A ladder of bounds on the lowest ¹Σg⁺ level of two electrons on two charges 2/3 at R = 1.25 bohr

Two electrons move in the continuum around fixed point charges: X(1) and X(2) are a distance R apart, where R = 1.25. In atomic units Ĥ = h₁ + h₂ + 1/r₁₂, with h = −∇²/2 − (2/3)/r_X(1) − (2/3)/r_X(2). Energies omit the Coulomb energy among the centres, (4/9)/1.25 ≈ 0.356. The point group is D∞h, of whose rotations about the z axis only multiples of 45° are used to sort the states. In the sector ¹Σg⁺ (totally symmetric), the levels are E₀ ≤ E₁ ≤ …, with each multiplet counted once. Enclose E₀.

Bounds are rounded outwards (lower ones and ρ down, upper ones up). Percentage gaps come from the printed numbers.

The simplest bound unites the centres. With the hydrogen-like g_A = −∇²/2 − (4/3)/r_A, h = (1/2)g_X(1) + (1/2)g_X(2), so dropping the repulsion and filling each g's shells gives at least −16/9 for singlets (1s²). The states of h below −0.047 are counted by the eigenvalues above 1 of its Birman–Schwinger kernel. Expanding that in 1300 Sturmians, with a bound on the rest, shows that eigenvalue number 31 is at most 0.888, so there are only 30: 6×σg + 4×σu + 4×πu + 2×πg + 2×δg + δu + φu. Gaussian orbitals |i⟩ approximate those, and 2×σu + 2×πu + 3×σg + δg + πg more allow for correlation. Bounds on their residuals prove h ≥ Σ eᵢ|i⟩⟨i| − 0.047(1 − P), where P projects on all 43. These are the main ones used below, with their radius about the centre of charge and their e:

orbital | √⟨r²⟩ | e
1σg | 1.66 | −0.6829
2σg | 5.56 | −0.1939
3σg | 8.3 | −0.0997
4σg | 12 | −0.0901
5σg | 17 | −0.0560

¹Σg⁺ has 9·10/2 (σg⊗σg) + 6·7/2 (σu⊗σu) + 6·7/2 (πu⊗πu) + 3·4/2 (πg⊗πg) + 3·4/2 (δg⊗δg) + 1·2/2 (δu⊗δu) + 1·2/2 (φu⊗φu) = 101 configurations. Without repulsion a configuration has its bare energy, the sum of its e. A state with an electron outside P is only known to lie above −0.6829 − 0.047 = −0.7299, a ceiling on every bound from these orbitals. Bazley's projection restores part of the repulsion: by Cauchy–Schwarz, 1/r₁₂ is at least the operator that is (Q r₁₂ Q)⁻¹ on a set Q of configurations and 0 elsewhere, so that replacement lowers every level.

Alone in Q, a configuration is lifted by 1/⟨r₁₂⟩, which is less than its true ⟨1/r₁₂⟩, while the others stay at their bare energies. The lowest few are:

sector | configuration | bare | ⟨r₁₂⟩ | bare + 1/⟨r₁₂⟩ | ⟨1/r₁₂⟩
¹Σg⁺ | (1σg)² | −0.6829 − 0.6829 = −1.3658 | 2.117 | −0.89 | 0.630
¹Σg⁺ | 1σg 2σg | −0.6829 − 0.1939 = −0.8768 | 5.343 | −0.69 | 0.262
¹Σg⁺ | 1σg 3σg | −0.6829 − 0.0997 = −0.7826 | 7.916 | −0.66 | 0.151
¹Σg⁺ | 1σg 4σg | −0.6829 − 0.0901 = −0.7730 | 11.20 | −0.68 | 0.125
¹Σg⁺ | 1σg 5σg | −0.6829 − 0.0560 = −0.7389 | 15.70 | −0.68 | 0.0846

With Q made of all configurations of the lowest orbitals (20 s in all), each sector's first two levels are bounded as follows:

orbitals | size of Q in ¹Σg⁺ | E₀ ≥ | E₁ ≥
1 | 1 | −0.8936 | −0.8768
2 | 2 | −0.8916 | −0.8768
4 | 3 | −0.8898 | −0.8768
5 | 5 | −0.8888 | −0.7826
7 | 10 | −0.8882 | −0.7730
13 | 14 | −0.8875 | −0.7730
17 | 30 | −0.8866 | −0.7348
30 | 49 | −0.8860 | ceiling
36 | 69 | −0.8804 | ceiling
43 | 101 | −0.8596 | ceiling

For a normalized ψ of K symmetrized correlated Gaussians, λ = ⟨Ĥ⟩ is an upper bound and r = (Ĥ − λ)ψ is the residual. If λ < ρ ≤ E₁, then (Ĥ − E₀)(Ĥ − ρ) ≥ 0, which gives Temple's E₀ ≥ λ − ‖r‖²/(ρ − λ). Even with half its kinetic energy, h is certified to stay above −1.08. So with T the electrons' kinetic energy and any s > 0, Ĥ + c ≥ (T + s)/2 for c = 2.16 + s/2. Dividing the product by Ĥ + c discounts the residual's short wavelengths, and gives the weighted bound E₀ ≥ λ − μ(ρ + c)/(ρ − λ) for a certified μ ≥ 2⟨r|(T + s)⁻¹|r⟩. Both norms are rounded up far enough to cover the rounding of λ.

¹Σg⁺ has ρ = −0.73, s = 0.5 and c = 2.41:

K | λ | ‖r‖² | μ | Temple's bound | weighted bound | seconds
2 | −0.828 | 0.247 | 0.0476 | −3.35 | −1.644 | 0.1
4 | −0.842 | 0.169 | 0.0162 | −2.36 | −1.085 | 0.2
8 | −0.8485 | 0.103 | 0.00327 | −1.718 | −0.8949 | 0.5
16 | −0.84979 | 0.0342 | 0.000338 | −1.136 | −0.85454 | 1.1
32 | −0.849919 | 0.0148 | 2.65×10⁻⁵ | −0.974 | −0.850291 | 2.3
64 | −0.8499286 | 0.00438 | 1.66×10⁻⁶ | −0.8865 | −0.8499519 | 6.1
128 | −0.84992919 | 0.00213 | 1.51×10⁻⁷ | −0.8677 | −0.84993131 | 18

In the last row ρ − λ = 0.11992919, so the weighted bound subtracts 1.51×10⁻⁷·1.68/0.11992919 ≤ 0.00000212.

Here are the lower bounds together. In brackets is each one's gap to the best upper bound, relative to the ionization energy (the ion's ground energy, from a separate trial function, less this level's upper bound: −0.683 + 0.849 = 0.166 for ¹Σg⁺).

method | ¹Σg⁺
united centres | −1.778 (559%)
bare | −1.3658 (311%)
Bazley, one configuration | −0.8936 (26%)
Bazley, 43 orbitals | −0.8596 (5.8%)
Temple | −0.8677 (11%)
weighted | −0.84993131 (0.0013%)
E₀ ∈ | [−0.84993131, −0.84992919]

Adding at most 0.356 for the centres puts ¹Σg⁺ below −0.493, at least 0.048 below separated centres with one 1s electron on a charge 2/3 and one 1s electron on another charge 2/3 (−2/9 − 2/9 = −4/9). The last trial functions have these means, which are not bounds (Σ runs over the electrons, and equivalent centres are averaged):

state | kinetic energy | r₁₂ | 1/r₁₂ | Σ1/r_X(1)
¹Σg⁺ | 0.613 | 3.17 | 0.407 | 1.403